Two-dimensional Be²⁺ in a cavity of radius 0.5, odd under reflection: a lower bound from the local energy, built term by term

Electrons 1 and 2 move in the xy plane around a fixed nucleus of charge 4. Their distances from it are a and b, and from each other u, and ∇ acts on the coordinates of both. A hard wall confines them to a ≤ 0.5 and b ≤ 0.5. E is the lowest level with orbital angular momentum 0 whose spatial wave function is odd under y → −y. In atomic units
  H = −∇²/2 + V, with V = −4/a − 4/b + 1/u.
A large variational calculation gives E ≈ 27.5197 (computed). The task is to prove a lower bound without a basis set.

The configurations are |a − b| ≤ u ≤ a + b, with a ≤ 0.5 and b ≤ 0.5. The cosines of the triangle's angles at 1, 2 and the nucleus are c₁ = (a² + u² − b²)/(2au), c₂ = (b² + u² − a²)/(2bu) and c = (a² + b² − u²)/(2ab). The Cartesian coordinates x₁, y₁, x₂, y₂ are measured from the nucleus. The lowest state is unique and has no nodes beyond those that its symmetry forces, so it is χ times a function of a, b and u that is symmetric in a and b, where χ = x₁y₂ − y₁x₂. As ∇²χ = 0, ∇²(χf) = χΔf, where Δf = ∇²f + 2∇χ·∇f/χ. Then
  |∇a|² = 1, |∇b|² = 1, |∇u|² = 2, ∇a·∇b = 0, ∇a·∇u = c₁, ∇b·∇u = c₂, Δa = 3/a, Δb = 3/b, Δu = 6/u.

The local energy of φ = χ exp(−S) is
  W = Hφ/φ = V + ΔS/2 − |∇S|²/2.
For any state ψ of this form, integration by parts gives ⟨ψ|H − W|ψ⟩ = ∫|∇ψ − ψ∇φ/φ|²/2 ≥ 0, so E ≥ inf W (Barta's inequality). Here S must be finite inside the region. It may have cusps, but no kink across a surface, which would add a delta function to W. W is concave in the coefficients of S, so optimizing them is a convex problem with one constraint for each configuration, and only a few constraints are active. Adding a multiple of f to S changes W at the rate Δf/2 − ∇S·∇f. It can raise the best bound by at most its coefficient times the sum of these rates, weighted by the active constraints' Lagrange multipliers. Limits are for ε → 0⁺. Where W diverges, the constraint is that its leading coefficient is not negative, and the rates are those of that coefficient. The rates use the printed coefficients. Multipliers and optimized values are only computed. The multipliers add up to 1, apart from those where W diverges, and negligible ones are left out. “Proved” means that W ≥ the bound, with its denominators cleared, was verified rigorously for all configurations by Bernstein subdivision. Proved bounds are rounded down, and the gaps and their percentages come from the bounds and E as printed.

Start with S = α(a + b) + βu + γ(ln(0.25 − a²) + ln(0.25 − b²)), for which
  W = (3α − 8)/(2a) + (3α − 8)/(2b) + (3β + 1)/u − β² − 4γ/(0.25 − a²) − 2γa²/(0.25 − a²)² − 4γ/(0.25 − b²) − 2γb²/(0.25 − b²)² − (α − 2γa/(0.25 − a²))²/2 − (α − 2γb/(0.25 − b²))²/2 − βc₁(α − 2γa/(0.25 − a²)) − βc₂(α − 2γb/(0.25 − b²)).
With γ = −1, β = −0.2 and α = 3, E ≥ 24.2 is proved, which leaves a gap of 3.3 to the computed E.
At the optimum, the active constraints are:
  (1) a = 0.262, b = 0.262, u = 0.374 (91° apart as seen from the nucleus): multiplier 1
  (2) a = 0.5 − ε, b = 0.5 − ε, u = ε (electrons 1 and 2 together, both at the wall): ε²W → −γ² − γ, multiplier 19
Constraint (1) lies on a = b, where
  W = −β²(4b² − u²)/(4b²) + (3α − 8)/b + (3β + 1)/u − 32γ/(1 − 4b²) − 64γb²/(1 − 4b²)² − (α + 0.5βu/b − 8γb/(1 − 4b²))².

Each new term comes from a scan of simple ones, with constants sized from the variational wave function. Every candidate in turn is added, with all the coefficients roughly optimized, and one is picked by how much of the gap it closes, with a penalty for a long Δf. The other candidates shown are sampled afterwards, favouring those that gain, but leaving out any that beat it or nearly tie. Pairs of the candidates shown are tried too, though some may be skipped. A pair is kept only if it looks clearly better than those tried that include the term picked and have no tiny coefficient. The search also tries dropping a term that it added earlier, or changing any constant in it. These tries are reported only when they are adopted.

Round 1. About 130 candidates are tried for a term δf, including these:
  f = a³ + b³, Δf = 15a + 15b.
  f = ln(0.05 + (a − b)²), Δf = 6(a − b)/(a(0.05 + (a − b)²)) − 6(a − b)/(b(0.05 + (a − b)²)) + 4/(0.05 + (a − b)²) − 8(a − b)²/(0.05 + (a − b)²)².
  f = (a² − b²)²/(1 + u), Δf = 8a²/(1 + u) + 8b²/(1 + u) − 6(a² − b²)²/(u(1 + u)²) − 8ac₁(a² − b²)/(1 + u)² + 8bc₂(a² − b²)/(1 + u)² + 4(a² − b²)²/(1 + u)³.
  f = b²/(2 + a + u) + a²/(2 + b + u).
With all the coefficients optimized again:
  f | rates at (1), (2) | weighted sum | best δ | bound
  a³ + b³ | 1.6, 0 | 1.6 | 1.9 | 27.1
  ln(0.05 + (a − b)²) | 40, 0 | 40 | 0.030 | 25.2
  (a² − b²)²/(1 + u) | 0.40, 0 | 0.4 | 3.2 | 25.5
  b²/(2 + a + u) + a²/(2 + b + u) | 0.68, 0 | 0.68 | 1.8 | 25.4
Keep a³ + b³, so that S = α(a + b) + βu + γ(ln(0.25 − a²) + ln(0.25 − b²)) + δ(a³ + b³).
With δ = 1.9, γ = −0.994, β = −0.17 and α = 2.68, E ≥ 27.1 is proved, which leaves a gap of 0.42.
At the optimum, the active constraints are:
  (1) a = 0.216, b = 0.216, u = 0.364 (115° apart as seen from the nucleus): multiplier 0.87
  (2) a = 0.432, b = 0.432, u = 0.28 (38° apart as seen from the nucleus): multiplier 0.13

Round 2. About 120 candidates are tried for a term ηf, including these:
  f = ln(0.5 + u²), Δf = 16/(0.5 + u²) − 8u²/(0.5 + u²)².
  f = ln(1 + u), Δf = 6/(u(1 + u)) − 2/(1 + u)².
  f = ab/(2 + a + b)², Δf = 3a/(b(2 + a + b)²) + 3b/(a(2 + a + b)²) − 10a/(2 + a + b)³ − 10b/(2 + a + b)³ + 12ab/(2 + a + b)⁴.
  f = ln(3 + a + b + u), Δf = 3/(a(3 + a + b + u)) + 3/(b(3 + a + b + u)) + 6/(u(3 + a + b + u)) − 2(2 + c₁ + c₂)/(3 + a + b + u)².
With all the coefficients optimized again:
  f | rates at (1), (2) | weighted sum | best η | bound
  ln(0.5 + u²) | 1.9, 2.4 | 2.0 | 0.10 | 27.28
  ln(1 + u) | −0.49, −0.73 | −0.52 | −0.40 | 27.31
  ab/(2 + a + b)² | 0.070, −1.1 | −0.082 | −0.53 | 27.15
  ln(3 + a + b + u) | 0.83, −6.8 | −0.16 | −0.40 | 27.17
Keep ln(1 + u), so that S = α(a + b) + βu + γ(ln(0.25 − a²) + ln(0.25 − b²)) + δ(a³ + b³) + η ln(1 + u).
With η = −0.4, δ = 1.84, γ = −0.997, β = 0.125 and α = 2.689, E ≥ 27.3 is proved, which leaves a gap of 0.22.
At the optimum, the active constraints are:
  (1) a = 0.243, b = 0.243, u = 0.486 (in line on opposite sides of the nucleus): multiplier 0.7
  (2) a = 0.31, b = 0.1, u = 0.21 (in line on the same side of the nucleus): multiplier 0.21
  (3) a = 0.438, b = 0.438, u = 0.176 (23° apart as seen from the nucleus): multiplier 0.09
Constraint (1) lies on a = b, u = 2b, where
  W = 3(2α + β − 5)/(2b) + 15δb + 3η/(2b(1 + 2b)) − η/(1 + 2b)² − 32γ/(1 − 4b²) − 64γb²/(1 − 4b²)² − (α + β + 3δb² + η/(1 + 2b) − 8γb/(1 − 4b²))².

Round 3. About 110 candidates are tried for a term ζf, including these:
  f = a² + b², Δf = 16.
  f = u²/(2 + a + b)², Δf = 16/(2 + a + b)² − 6u²/(a(2 + a + b)³) − 6u²/(b(2 + a + b)³) − 8u(c₁ + c₂)/(2 + a + b)³ + 12u²/(2 + a + b)⁴.
  f = ln(0.05 + u²), Δf = 16/(0.05 + u²) − 8u²/(0.05 + u²)².
  f = u²/(2 + a + b), Δf = 16/(2 + a + b) − 3u²/(a(2 + a + b)²) − 3u²/(b(2 + a + b)²) − 4u(c₁ + c₂)/(2 + a + b)² + 4u²/(2 + a + b)³.
  f = 1/(3 + a + b + u), Δf = −3/(a(3 + a + b + u)²) − 3/(b(3 + a + b + u)²) − 6/(u(3 + a + b + u)²) + 4(2 + c₁ + c₂)/(3 + a + b + u)³.
One more from the sample is left out, because its weighted sum of rates is unreliable.
With all the coefficients optimized again:
  f | rates at (1), (2), (3) | weighted sum | best ζ | bound
  a² + b² | 2.74, 2.89, −24.8 | 0.29 | 0.067 | 27.318
  u²/(2 + a + b)² | −0.67, 1.1, 0.74 | −0.17 | −0.22 | 27.333
  ln(0.05 + u²) | −20.3, 50.6, 49.0 | 0.83 | 0.0079 | 27.318
  u²/(2 + a + b) | −1.35, 2.69, 2.01 | −0.20 | −0.22 | 27.342
  1/(3 + a + b + u) | 0.325, −1.45, 1.33 | 0.043 | 0.54 | 27.330
Keep u²/(2 + a + b), so that S = α(a + b) + βu + γ(ln(0.25 − a²) + ln(0.25 − b²)) + δ(a³ + b³) + η ln(1 + u) + ζu²/(2 + a + b).
With ζ = −0.2, η = −0.65, δ = 1.83, γ = −0.998, β = 0.367 and α = 2.689, E ≥ 27.338 is proved, which leaves a gap of 0.18.
At the optimum, the active constraints are:
  (1) a = 0.247, b = 0.247, u = 0.418 (116° apart as seen from the nucleus): multiplier 0.64
  (2) a = 0.305, b = 0.097, u = 0.208 (in line on the same side of the nucleus): multiplier 0.23
  (3) a = 0.404, b = 0.404, u = 0.659 (109° apart as seen from the nucleus): multiplier 0.1
  (4) a = 0.456, b = 0.456, u = 0.158 (20° apart as seen from the nucleus): multiplier 0.03

Round 4. About 110 candidates are tried for a term κf, including these:
  f = (a² − b²)²/(1 + u).
  f = (a² − b²)²/(0.1 + u), Δf = 8a²/(0.1 + u) + 8b²/(0.1 + u) − 6(a² − b²)²/(u(0.1 + u)²) − 8ac₁(a² − b²)/(0.1 + u)² + 8bc₂(a² − b²)/(0.1 + u)² + 4(a² − b²)²/(0.1 + u)³.
  f = ab/(3 + a + b + u), Δf = 3a/(b(3 + a + b + u)) + 3b/(a(3 + a + b + u)) − a(5 + 2c₂)/(3 + a + b + u)² − 6ab/(u(3 + a + b + u)²) − b(5 + 2c₁)/(3 + a + b + u)² + 4ab(2 + c₁ + c₂)/(3 + a + b + u)³.
  f = (b − u)²/(0.3 + a) + (a − u)²/(0.3 + b).
  f = au/(a + u) + bu/(b + u).
  f = (b − u)²/(0.1 + a) + (a − u)²/(0.1 + b).
  f = ln(0.02 + (a − b)²), Δf = 6(a − b)/(a(0.02 + (a − b)²)) − 6(a − b)/(b(0.02 + (a − b)²)) + 4/(0.02 + (a − b)²) − 8(a − b)²/(0.02 + (a − b)²)².
With all the coefficients optimized again:
  f | rates at (1), (2), (3), (4) | weighted sum | best κ | bound
  (a² − b²)²/(1 + u) | 0.34, −0.28, 0.79, 1.4 | 0.27 | 0.13 | 27.365
  (a² − b²)²/(0.1 + u) | 0.94, −2.3, 1.7, 6.4 | 0.43 | 0.015 | 27.345
  ab/(3 + a + b + u) | 0.023, 0.88, −1.4, −4.6 | −0.061 | −0.10 | 27.344
  (b − u)²/(0.3 + a) + (a − u)²/(0.3 + b) | −0.18, 1.9, −5.4, −37 | −1.3 | −0.0031 | 27.344
  au/(a + u) + bu/(b + u) | −0.95, 5.9, −12, 5.2 | −0.30 | no gain (meaning under about 1% of what is left to gain)
  (b − u)²/(0.1 + a) + (a − u)²/(0.1 + b) | −1.3, −3.5, −6.7, −46 | −3.7 | −0.0026 | 27.346
  ln(0.02 + (a − b)²) | 100, −100, 100, 100 | 54 | 0.00028 | 27.352
Keep (a² − b²)²/(1 + u), so that S = α(a + b) + βu + γ(ln(0.25 − a²) + ln(0.25 − b²)) + δ(a³ + b³) + η ln(1 + u) + ζu²/(2 + a + b) + κ(a² − b²)²/(1 + u).
With κ = 0.13, ζ = −0.2, η = −0.65, δ = 1.806, γ = −0.999, β = 0.37 and α = 2.695, E ≥ 27.36 is proved, which leaves a gap of 0.16.
At the optimum, the active constraints are:
  (1) a = 0.265, b = 0.265, u = 0.461 (121° apart as seen from the nucleus): multiplier 0.484
  (2) a = 0.346, b = 0.109, u = 0.237 (in line on the same side of the nucleus): multiplier 0.39
  (3) a = 0.403, b = 0.403, u = 0.668 (112° apart as seen from the nucleus): multiplier 0.07
  (4) a = 0.383, b = 0.253, u = 0.545 (116° apart as seen from the nucleus): multiplier 0.05
  (5) a = 0.476, b = 0.476, u = 0.103 (12° apart as seen from the nucleus): multiplier 0.006

Round 5. About 100 candidates are tried for a term νf, including these:
  f = (b − u)/(0.1 + a) + (a − u)/(0.1 + b), Δf = 3/(b(0.1 + a)) − 6/(u(0.1 + a)) − 3(b − u)/(a(0.1 + a)²) + 2c₁/(0.1 + a)² + 2(b − u)/(0.1 + a)³ + 3/(a(0.1 + b)) − 6/(u(0.1 + b)) − 3(a − u)/(b(0.1 + b)²) + 2c₂/(0.1 + b)² + 2(a − u)/(0.1 + b)³.
  f = (a − b)²/(0.1 + u)², Δf = 6(a − b)/(a(0.1 + u)²) − 6(a − b)/(b(0.1 + u)²) + 4/(0.1 + u)² − 12(a − b)²/(u(0.1 + u)³) + 8(a − b)(c₂ − c₁)/(0.1 + u)³ + 12(a − b)²/(0.1 + u)⁴.
  f = ab/(2 + a + b), Δf = 3a/(b(2 + a + b)) + 3b/(a(2 + a + b)) − 5a/(2 + a + b)² − 5b/(2 + a + b)² + 4ab/(2 + a + b)³.
  f = (a − b)²/(1 + u)², Δf = 6(a − b)/(a(1 + u)²) − 6(a − b)/(b(1 + u)²) + 4/(1 + u)² − 12(a − b)²/(u(1 + u)³) + 8(a − b)(c₂ − c₁)/(1 + u)³ + 12(a − b)²/(1 + u)⁴.
With all the coefficients optimized again:
  f | rates at (1), (2), (3), (4), (5) | weighted sum | best ν | bound
  (b − u)/(0.1 + a) + (a − u)/(0.1 + b) | 23, −89, 13, 19, −120 | −22 | −0.0029 | 27.405
  (a − b)²/(0.1 + u)² | 6.4, −88, 3.4, 1.8, 49 | −31 | −0.0020 | 27.408
  ab/(2 + a + b) | −0.12, 1.1, −2.3, −0.61, −11 | 0.11 | 0.29 | 27.385
  (a − b)²/(1 + u)² | 0.94, −4.4, 0.72, 0.14, 1.6 | −1.2 | −0.040 | 27.391
Keep (a − b)²/(0.1 + u)², so that S = α(a + b) + βu + γ(ln(0.25 − a²) + ln(0.25 − b²)) + δ(a³ + b³) + η ln(1 + u) + ζu²/(2 + a + b) + κ(a² − b²)²/(1 + u) + ν(a − b)²/(0.1 + u)².
With ν = −0.002, κ = 0.18, ζ = −0.3, η = −0.82, δ = 1.83, γ = −0.998, β = 0.516 and α = 2.688, E ≥ 27.403 is proved, which leaves a gap of 0.12.
At the optimum, the active constraints are:
  (1) a = 0.22, b = 0.22, u = 0.3 (86° apart as seen from the nucleus): multiplier 0.665
  (2) a = 0.42, b = 0.24, u = 0.58 (121° apart as seen from the nucleus): multiplier 0.21
  (3) a = 0.33, b = 0.11, u = 0.22 (in line on the same side of the nucleus): multiplier 0.09
  (4) a = 0.42, b = 0.42, u = 0.72 (118° apart as seen from the nucleus): multiplier 0.03
  (5) a = 0.47, b = 0.47, u = 0.08 (10° apart as seen from the nucleus): multiplier 0.005

Round 6. About 90 candidates are tried for a term τf, including these:
  f = 1/(1 + a + b + u), Δf = −3/(a(1 + a + b + u)²) − 3/(b(1 + a + b + u)²) − 6/(u(1 + a + b + u)²) + 4(2 + c₁ + c₂)/(1 + a + b + u)³.
  f = (a − b)²/(0.5 + a + b)³, Δf = 6(a − b)/(a(0.5 + a + b)³) − 6(a − b)/(b(0.5 + a + b)³) + 4/(0.5 + a + b)³ − 9(a − b)²/(a(0.5 + a + b)⁴) − 9(a − b)²/(b(0.5 + a + b)⁴) + 24(a − b)²/(0.5 + a + b)⁵.
  f = u²/(0.3 + a + b + u), Δf = 16/(0.3 + a + b + u) − 3u²/(a(0.3 + a + b + u)²) − 3u²/(b(0.3 + a + b + u)²) − 2u(7 + 2c₁ + 2c₂)/(0.3 + a + b + u)² + 4u²(2 + c₁ + c₂)/(0.3 + a + b + u)³.
  f = au/(a + b + u) + bu/(a + b + u), Δf = (6a³b − 2a³u + 12a²b² − 2a²bu + 2a²u² + 6ab³ − 2ab²u + 3au³ − 2b³u + 2b²u² + 3bu³)/(abu(a + b + u)²).
  f = u²/(0.2 + a + b)², Δf = 16/(0.2 + a + b)² − 6u²/(a(0.2 + a + b)³) − 6u²/(b(0.2 + a + b)³) − 8u(c₁ + c₂)/(0.2 + a + b)³ + 12u²/(0.2 + a + b)⁴.
  f = a⁴ + b⁴, Δf = 24a² + 24b².
With all the coefficients optimized again:
  f | rates at (1), (2), (3), (4), (5) | weighted sum | best τ | bound
  1/(1 + a + b + u) | −1.0, 5.3, −5.0, 7.2, 8.9 | 0.26 | 0.031 | 27.412
  (a − b)²/(0.5 + a + b)³ | 2.4, −0.79, −4.9, 0.83, 0.67 | 1.0 | 0.022 | 27.422
  u²/(0.3 + a + b + u) | 1.96, −6.26, 4.97, −9.84, 5.32 | 0.17 | 0.024 | 27.411
  au/(a + b + u) + bu/(a + b + u) | 1.3, −6.1, 3.4, −11, 25 | −0.32 | −0.014 | 27.410
  u²/(0.2 + a + b)² | 4.3, −9.0, 15, −7.4, 6.0 | 2.1 | 0.0051 | 27.415
  a⁴ + b⁴ | 0.74, −1.9, 0.32, −4.6, −25 | −0.14 | −0.28 | 27.434
Keep a⁴ + b⁴, so that S = α(a + b) + βu + γ(ln(0.25 − a²) + ln(0.25 − b²)) + δ(a³ + b³) + η ln(1 + u) + ζu²/(2 + a + b) + κ(a² − b²)²/(1 + u) + ν(a − b)²/(0.1 + u)² + τ(a⁴ + b⁴).
With τ = −0.3, ν = −0.004, κ = 0.18, ζ = −0.2, η = −0.68, δ = 2, γ = −0.9999, β = 0.386 and α = 2.669, E ≥ 27.432 is proved, which leaves a gap of 0.088.

In all, S = 2.669(a + b) + 0.386u − 0.9999(ln(0.25 − a²) + ln(0.25 − b²)) + 2(a³ + b³) − 0.68 ln(1 + u) − 0.2u²/(2 + a + b) + 0.18(a² − b²)²/(1 + u) − 0.004(a − b)²/(0.1 + u)² − 0.3(a⁴ + b⁴)
gives E ≥ 27.432. The gap is 2.6% of the first one. Optimized, all the terms give 27.434, and leaving out one that was added earlier would give:
  without a³ + b³: 26.74
  without ln(1 + u): 27.366
  without u²/(2 + a + b): 27.417
  without (a² − b²)²/(1 + u): 27.384
  without (a − b)²/(0.1 + u)²: 27.367